A moment bootstrap for the symmetric periodic Anderson model on the chain at n = 2

Spin-½ electrons move on an infinite one-dimensional lattice. Each site i also has a second orbital, labelled i′. The bonds are j–(j+1). Each site has two bonds.

  H = −Σ_bonds t T_ij + Σ_sites [(U₂/2) q_i′² − v T_ii′],

with T_ij = Σ_σ (c†_iσ c_jσ + h.c.) and q_i = n_i − 1. Here t = 1, U₂ = 4 and v = 1. There are n = 2 electrons per site, and e is the ground-state energy per site. Which families of operators raise the lower bound on e most?

Bounds on e are rounded outwards (lower ones down, upper ones up). Gaps and percentages come from the rounded bounds.

For any operators O_a, the matrix ⟨O_a† O_b⟩ is positive semidefinite. The expectation values (moments) of a ground state averaged over the symmetries of H, particle–hole included, obey this. So the least energy of all symmetric moments that do, and that have the given density, is a lower bound, which a sum of squares certifies. The equations of motion
  [c_1↑, H] = −[c_0↑ + c_1′↑ + c_2↑],
  [c_0′↑, H] = −c_0↑ + 4(n_0′↓ − ½) c_0′↑
suggest which O to try.

Positive density matrices on single bonds, kept throughout, give e ≥ −2.32372. At that optimum the amplitudes g = ⟨c†_i↑ c_j↑⟩ around the unprimed orbital of a site, with j = i′ included, have Σg² = 2 × 0.438² + 0.197² ≈ 0.422, above Pauli's limit ⟨n↑⟩(1 − ⟨n↑⟩) = 0.500 × 0.500 ≈ 0.250. Operators are taken from windows: those of radius 0 to 2, counted in bonds, around the sites 0 1 hold 2, 4 and 6 sites. Taking as O every c_i and c†_i in the largest window gives −1.98256. That optimum has Σg² = 2 × 0.259² + 0.305² ≈ 0.227. The orbital is empty, spin up, spin down or doubly occupied with probabilities 0.149, 0.351, 0.351 and 0.149, for which Cauchy–Schwarz allows 0.351(√0.149 + √0.149)² ≈ 0.209, so no state has these moments. Adding all on-site c†cc gives −1.80208. With windows of radius 0, 1 and 2 this bound is −2.32372, −1.83791 and −1.80208.

Upper bounds come from trial states. Uncorrelated sites, filled at random so as to minimize just the on-site terms, have energy about −1.23607. A Hartree–Fock state in a doubled cell (local spins up to 0.41 per orbital, hardly any net spin) gives e ≤ −1.68035. Matrix-product states of bond dimension 16, 40 and 100 give e ≤ −1.76415, −1.76936 and −1.76960. A gap is the distance from a lower bound to −1.76960, relative to the energy −1.23607 + 1.76960 = 0.53353 gained over the uncorrelated sites.

Each round now tries every remaining family and keeps the best. One-site operators fill the window of radius 1, and the others that of radius 0, which has 1 bond. Here a pair i, j is a bond; b_iσ = (2n_i,−σ − 1)c_iσ; S is the spin. Adjoints and all spin components are included, and an index may be primed. A ground state also has ⟨[H, O]⟩ = 0, which is tried for number-conserving O of low degree whose equation needs no new moments. Each entry is the rise of the rounded lower bound, in percent of the distance 0.03248 from −1.80208 to the upper bound, and 0 stands for anything under 0.05.
family | new moments at first | round 1 | round 2 | round 3 | round 4 | round 5 | round 6
{n_i, n_i², S_i S_i′, c†_i c_i′, S_i, c†_i c_j} | 68 | 0.1 | 0.1 | 0 | 0 | 0 | 0
{c_i c_i, c_i c_j} | 18 | 0 | 0.1 | 0 | 0 | 0 | 0
q_i c_j | 80 | 0.6 | 1.3 | 0.5 | 0.5 | 1.1 | kept
S_i c_j | 96 | 6.0 | kept | kept | kept | kept | kept
c†_i c_j c_j | 80 | 0.8 | 1.8 | 0.7 | 1.0 | kept | kept
S_i S_j | 0 | 0 | 0 | 0 | 0 | 0 | 0
q_i q_j | 0 | 0 | 0 | 0 | 0 | 0 | 0
{c†_i b_j, b†_i b_j} | 0 | 0 | 0 | 0 | 0 | 0 | 0
S_i b_j | 96 | 3.4 | 6.7 | kept | kept | kept | kept
q_i b_j | 80 | 2.0 | 0.7 | 0.2 | 0.1 | 0.3 | 0.3
⟨[H, O]⟩ = 0 | 0 | 0.4 | 1.8 | 1.2 | kept | kept | kept
Once S_i c_j is in, the gain from ⟨[H, O]⟩ = 0 grows from 0.4% to 1.8%.

In the ladder each row adds to those above it. The last columns are some uncertified means at one optimum. Sums and limits use their unrounded values.
added | moments | largest matrix | seconds for this solve alone | lower bound | gap | q_i′² | T_ii′ | T_ij | Σg² | its Cauchy–Schwarz limit
bonds only | 282 | 36 | 0.1 | −2.32372 | 104% | 0.107 | 0.786 | 1.751 | 0.422 | 0.250
c_i | 288 | 36 | 0.2 | −1.98256 | 40% | 0.137 | 1.221 | 1.036 | 0.227 | 0.209
on-site c†cc | 398 | 60 | 0.2 | −1.80208 | 6.1% | 0.174 | 1.152 | 0.999 | 0.208 | 0.246
S_i c_j | 494 | 68 | 0.3 | −1.80014 | 5.7% | 0.174 | 1.149 | 0.998 | 0.207 | 0.246
S_i b_j | 586 | 76 | 0.3 | −1.79798 | 5.3% | 0.173 | 1.146 | 0.998 | 0.207 | 0.246
⟨[H, O]⟩ = 0 | 586 | 76 | 0.4 | −1.79759 | 5.2% | 0.176 | 1.155 | 0.994 | 0.207 | 0.246
c†_i c_j c_j | 666 | 84 | 0.4 | −1.79727 | 5.2% | 0.176 | 1.154 | 0.995 | 0.207 | 0.246
q_i c_j | 746 | 92 | 0.5 | −1.79690 | 5.1% | 0.175 | 1.153 | 0.995 | 0.207 | 0.246
q_i b_j | 822 | 100 | 0.6 | −1.79681 | 5.1% | 0.175 | 1.152 | 0.995 | 0.207 | 0.246
all the others at once | 988 | 100 | 1 | −1.79651 | 5.0% | 0.176 | 1.153 | 0.995 | 0.207 | 0.246
A spin with two neighbours has Σ_j S_i·S_j ≥ −1. In the row 'bonds only', the unprimed orbital of a site holds a spin with probability 0.518, which allows −0.518, yet the sum is −0.593. The later rows respect this to 0.01 on that orbital.

From the bound −1.79681 after round 6, leaving out c_i costs 0.20956; on-site c†cc costs 0.07752; S_i c_j costs 0.00316; S_i b_j costs 0.00177; ⟨[H, O]⟩ = 0 costs 0.00059; c†_i c_j c_j costs 0.00046; q_i c_j costs 0.00036; q_i b_j costs 0.00009.

The gap 0.02691 of the best bound splits among the terms of H by the difference of their uncertified means:
term | coefficient per site | mean in the bound | in the best trial state | part of the gap
q_i′² | 2 | 0.1755 | 0.1911 | 0.031
T_ii′ | −1 | 1.1526 | 1.2143 | −0.062
T_ij | −1 | 0.9950 | 0.9375 | 0.058

Result: −1.79651 ≤ e ≤ −1.76960, a gap of 5.0%. The best mean-field energy found, −1.68035, is too high by 0.08925 to 0.11616.